Glauber dynamics of the Ising model with mixed couplings in a field on the square–octagon lattice

Every site of the square–octagon lattice (each site has 2 square bonds and 1 linking bond) has a spin + or −. A configuration's weight has a factor 2/3 per square bond with equal spins, 5/3 per linking bond with equal spins and 3 per +. At rate 1 each site is redrawn given the rest. Bound the generator's least nonzero decay rate Δ, for all large periodic systems whose sides are multiples of 6 cells.

All bounds and ranges are rounded outwards (lower limits down, upper ones up). The percentage width comes from the printed bounds.

Dobrushin's bound. A one-site difference between two coupled copies heals at rate 1. It spreads to a neighbour no faster than its influence, the total variation by which it changes that neighbour's law. So Δ ≥ 1 − Σ influence. Throughout, outside neighbours are treated as independent, even if shared or adjacent, which only adds cases. A site's law, as one neighbour (the partner) changes, with one row for each value of its odds:
other neighbours | odds +:− without the partner | P(+) if the partner is +, − | influence
square bond:
square +, linking + | 10:3 | 20/29, 5/6 | 25/174
square +, linking − | 6:5 | 4/9, 9/14 | 25/126
square −, linking + | 15:2 | 5/6, 45/49 | 25/294
square −, linking − | 27:10 | 9/14, 81/101 | 225/1414
linking bond:
square ++ | 4:3 | 20/29, 4/9 | 64/261
square +− | 3:1 | 5/6, 9/14 | 4/21
square −− | 27:4 | 45/49, 81/101 | 576/4949
Here 1 − (2·25/126 + 1·64/261) gives Δ ≥ 218/609.

Pairs. Minus the generator is a sum H of projectors hₓ = 1 − (conditional average over site x), which commute unless adjacent, so H² ≥ H + Σ{h,h′} over bonds. Also {h,h′} ≥ −c(h + h′), with c the two sites' maximal correlation given the rest. The largest distinct values:
bond | their odds without each other | joint weights | c²
square | 6:5, 6:5 | [[36,45], [45,25]] | 1125²/(81·70·81·70) = 625/15876
linking | 4:3, 4:3 | [[80,36], [36,45]] | 2304²/(116·81·116·81) = 4096/68121
So the largest c on each bond equals the largest influence, and this gains nothing on Dobrushin.

The coefficient of h may depend on the other sites, which h leaves alone. An exact check shows {h,h′} + ah + a′h′ ≥ 0 with these a, listed by the site's odds without its partner, for partner +, −:
square bond: 10:3 → 0.13, 0.22; 15:2 → 0.08, 0.16; 27:10 → 0.14, 0.26; 6:5 → 0.16, 0.26
linking bond: 4:3 → 0.27, 0.22; 27:4 → 0.22, 0.02; 3:1 → 0.24, 0.14
Over its bonds, a site's a add up to 2·0.13 + 0.27 = 0.53 amid square ++, linking +; 0.22 + 0.08 + 0.24 = 0.54 amid square +−, linking +; 2·0.16 + 0.22 = 0.54 amid square ++, linking −; 0.14 + 0.26 + 0.14 = 0.54 amid square +−, linking −; 2·0.16 + 0.22 = 0.54 amid square −−, linking +; 2·0.26 + 0.02 = 0.54 amid square −−, linking −. The largest possible sum is 0.54, so Δ ≥ 0.46.

Clusters. A semidefinite program shares the products in H² among the bonds and the connected sets of k sites, so that each set's Σb{h,h′} + Σah is ≥ 0 for every boundary. Then Δ ≥ 1 − Σa, summed over the sets that contain a site.
k | shapes | boundary cases | Δ ≥ (each a constant) | Δ ≥ (each a depends on the neighbours) | unknowns in the latter | seconds
2 | 2 | 16 | 0.357 | 0.476 | 14 | 0.03
3 | 2 | 60 | 0.406 | 0.486 | 55 | 0.2
4 | 5 | 157 | 0.454 | 0.495 | 120 | 2
5 | 6 | 452 | 0.470 | 0.497 | 254 | 36
Without the positive products of non-neighbours, k = 5 gives 0.483.

Upper bound. Δ ≤ ⟨H²⟩/⟨H⟩ for any test function. Take Σεₓuₓ, with u = 1, −1 on +, − and ε changing sign across square bonds only. With dₓ = hₓuₓ, the ratio is 1 + 2Σ_bonds Re(ε*ε′)⟨dd′⟩/Σ_sites |ε|²⟨d²⟩. Each average lies between its extremes over all boundary conditions of a surrounding patch:
patch | ⟨d²⟩ | ⟨dd′⟩ square | ⟨dd′⟩ linking | Δ ≤
6 sites (0.02 s) | 0.648 to 0.813 | 0.084 to 0.119 | −0.194 to −0.116 | 0.651
10 sites (0.03 s) | 0.722 to 0.792 | 0.096 to 0.115 | −0.177 to −0.137 | 0.585
14 sites (0.05 s) | 0.732 to 0.775 | 0.101 to 0.112 | −0.17 to −0.153 | 0.542
20 sites (2 s) | 0.743 to 0.763 | 0.104 to 0.11 | −0.165 to −0.155 | 0.525
Per cell, the last is 1 + (−8·0.104 − 4·0.155)/(4·0.763). So 0.497 ≤ Δ ≤ 0.525, a width of 5.3% of the upper bound.